Sums of squares for a spin-½ chain with XXX, XZ and Z terms

Each site n ∈ ℤ has a spin ½, with Pauli matrices Xₙ, Yₙ, Zₙ, and

H = Σₙ [−XₙXₙ₊₁Xₙ₊₂ + 0.5 XₙZₙ₊₁ − Zₙ].

Bound the ground-state energy per site, e, by writing H as a constant plus squares.

Bounds are rounded outwards (lower ones down, upper ones up), but values after ≈ are rounded to the nearest. Gaps come from the printed numbers.

Term by term, e ≥ −2.5. Anticommuting terms do better: (−X₁X₂X₃ + 0.5X₁Z₂ − Z₁)² = 2.25, so e ≥ −1.5.

A square A†A has a nonnegative mean, and a Pauli string's lies in [−1, 1]. Write ≃ for equality once summed over translates.
A = 8 − 5Z₂ + 3X₂Z₃ − 3X₁X₂X₃ − 3X₂X₃X₄ has A†A = 116 − 80Z₂ + 48X₂Z₃ + 18X₁X₄ − 48X₁X₂X₃ − 48X₂X₃X₄ ≃ 116 − 80Z₁ + 48X₁Z₂ + 18X₁X₄ − 96X₁X₂X₃.
B = 2X₁ − 3X₄ − 2iY₄ has B†B = 17 − 12Z₄ − 12X₁X₄ ≃ 17 − 12Z₁ − 12X₁X₄.
The summand of H is then ≃ (1/96) A†A + (1/72) B†B − 13/9 − (1/48) X₁X₄, so e ≥ −13/9 − 1/48 = −211/144 ≈ −1.4653.

Matrix-product states of bond dimension χ give e ≤ −1.291 (χ = 2), −1.307 (χ = 4) and −1.309 (χ = 8 to 32). From its unrounded means, the best has ⟨A†A⟩ = 8.7 and ⟨B†B⟩ = 3.8. With their weights these contribute 0.091 + 0.053 = 0.144 to its excess of about 0.156 over −211/144, and the leftover strings the rest. The best product state found has −1.2606, which puts the correlation energy at about 0.0484. Gaps to −1.309 below are fractions of that.

A semidefinite program finds the best squares built from all strings, of limited length, in a window of sites, with leftover terms of H bounded by their size:

most factors | most sites spanned | window | strings | e ≥ | gap | time
1 | 1 | 4 | 13 | −2.110 | 17× | 0.02 s
1 | 1 | 12 | 37 | −2.110 | 17× | 0.04 s
2 | 2 | 4 | 40 | −1.372 | 130% | 0.04 s
2 | 2 | 10 | 112 | −1.336 | 56% | 0.5 s
2 | 3 | 6 | 100 | −1.347 | 79% | 0.3 s
3 | 3 | 4 | 112 | −1.366 | 118% | 0.3 s
3 | 3 | 6 | 208 | −1.347 | 79% | 2 s
2 | 3 | 10 | 184 | −1.327 | 37% | 3 s

So −1.327 ≤ e ≤ −1.309. The lower bound comes from the row (2, 3, 10), by a separate certificate that is not printed. The row (2, 2, 10) falls from −1.336 to −1.387 when the squares may not use XₙXₙ₊₁ anywhere, −1.381 without Xₙ, −1.355 without XₙYₙ₊₁, −1.347 without Yₙ, −1.346 without YₙXₙ₊₁, −1.342 without YₙYₙ₊₁, −1.340 without ZₙXₙ₊₁ and −1.339 without XₙZₙ₊₁. Other strings, which it uses no more than these, were not tested.

uncertified mean | best row's optimum | trial state
XₙXₙ₊₁Xₙ₊₂ | 0.556 | 0.476
XₙZₙ₊₁ | −0.303 | −0.322
Zₙ | 0.619 | 0.672
XₙXₙ₊₃ | 0.543 | 0.425